Ground-state energy in 4 dimensions of jellium with the softened repulsion 1/(r² + 2)

Identical classical particles lie in 4 dimensions at mean density 1, with the pair energy v(r) = 1/(r² + 2). A uniform neutralizing background removes the k = 0 Fourier component. Bound e₀, the infimum of the energy per particle e over all periodic configurations, with any cell and any number of particles in it.

Bounds are rounded outwards (lower ones down, upper ones up). Gaps come from the printed bounds.

The potential is a mixture of Gaussians, v = ∫ exp(−τr²) dμ with dμ = exp(−2τ) dτ. Each is positive and has a positive transform, so it contributes at least the larger of 0 and [(π/τ)² − 1]/2, before the background is subtracted. So split v at τ = π into the narrow part s and the wide part w, with ŵ(k) = ∫₀^π (π/τ)² exp(−π²k²/τ) dμ. Poisson summation gives
e = b + ½ Σ n s(r) + ½ Σ m ŵ(k),
where n is the mean number of partners at distance r, m ≥ 0 is the Bragg intensity at |k| > 0 (1 for each reciprocal vector of a lattice), and transforms use exp(−2πik·x). Both sums are nonnegative, as in Onsager's argument, so e₀ ≥ b = [−ŝ(0) − w(0)]/2 ≈ (−0.00072625 − 0.49906628)/2, which rounds down to −0.24989627.

Crystals, with both sums taken over all shells and their tails bounded:
crystal | first two r (n) | ½ Σ n s | first two k (m) | ½ Σ m ŵ | e, at most
D₄ | 1.189 (24), 1.682 (24) | 0.00007787 | 1.189 (24), 1.682 (24) | 0.00074688 | −0.2490715
A₄* | 1.094 (10), 1.34 (20) | 0.00008600 | 1.156 (20), 1.636 (30) | 0.00089566 | −0.2489146
A₄ | 1.156 (20), 1.636 (30) | 0.0000851 | 1.094 (10), 1.34 (20) | 0.0010024 | −0.2488087
ℤ⁴ | 1 (8), 1.414 (24) | 0.00011856 | 1 (8), 1.414 (24) | 0.00203119 | −0.2477465

The sums can't both be small. For any radial Schwartz function g, Σ n g(r) − Σ m ĝ(k) = ĝ(0) − g(0), so g ≤ s and ĝ ≥ −ŵ give Cohn and Kumar's bound e₀ ≥ b + [ĝ(0) − g(0)]/2. One shell, the same in r and k, satisfies this identity for every cubic in x = πr² times e⁻ˣ if x² − 6x + 6 = 0 and n = m = eˣ/(x − 1). The larger root is x = 4.732, so r = 1.2273 and n = 30.42. A cubic can thus gain at most (30.42/2)(4.691×10⁻⁶ + 4.064×10⁻⁵), which rounds up to 0.000690. With x = πr² and y = πk², the transform takes x, x², x³ times e⁻ˣ to 2 − y, 6 − 6y + y², 24 − 36y + 12y² − y³ times e⁻ʸ. So
g = (−0.003989 − 0.0004226x + 0.0007941x² − 0.0001066x³) e⁻ˣ has
ĝ = (−0.002628 − 0.0005044y − 0.0004851y² + 0.0001066y³) e⁻ʸ.
Interval arithmetic proves both inequalities for this pair, which gains 0.0006805: e₀ ≥ −0.24922.

Optimized polynomials, verified in the same way. Gaps are relative to the correlation energy, 0.2491, by which the upper bound undercuts the 0 of uncorrelated particles. The shells (uncertified) are the first with a weight over 0.001 in the relaxed optimum, the cheapest n, m ≥ 0 that obey Poisson's formula to that degree. No configuration need have them.
degree | r (n) | k (m) | lower bound | gap | seconds
3 | 1.227 (30.4) | 1.227 (30.4) | −0.249207 | 0.054% | 0.1
7 | 1.206 (26.9), 1.938 (101) | 1.207 (26.9), 1.937 (101) | −0.2491325 | 0.024% | 0.1
11 | 1.204 (26.5), 1.904 (83.1) | 1.205 (26.5), 1.904 (83.1) | −0.2491252 | 0.022% | 0.2
19 | 1.204 (26.4), 1.891 (76.1) | 1.204 (26.4), 1.891 (76.1) | −0.2491229 | 0.021% | 0.2
31 | 1.204 (26.4), 1.89 (75.7) | 1.204 (26.4), 1.89 (75.7) | −0.2491229 | 0.021% | 0.3
So −0.2491229 ≤ e₀ ≤ −0.2490715.

On the D₄ crystal, the slack n (s − g)/2 or m (ŵ + ĝ)/2 of the last g is shared as 3.3% at r = 1.189, 34.1% at r = 1.682, 6.2% at r = 2.06, 7.0% at k = 1.189, 41.9% at k = 1.682, 6.7% at k = 2.06 and 0.8% farther out.

With the g of degree 31, Σ n (s − g) is at most twice the gap of 5.14×10⁻⁵ in any configuration at least as good as the best crystal here. For r ≤ 0.95, s − g ≥ 0.00011, so a particle averages at most 0.94 partners there, where an ideal gas has 4.0.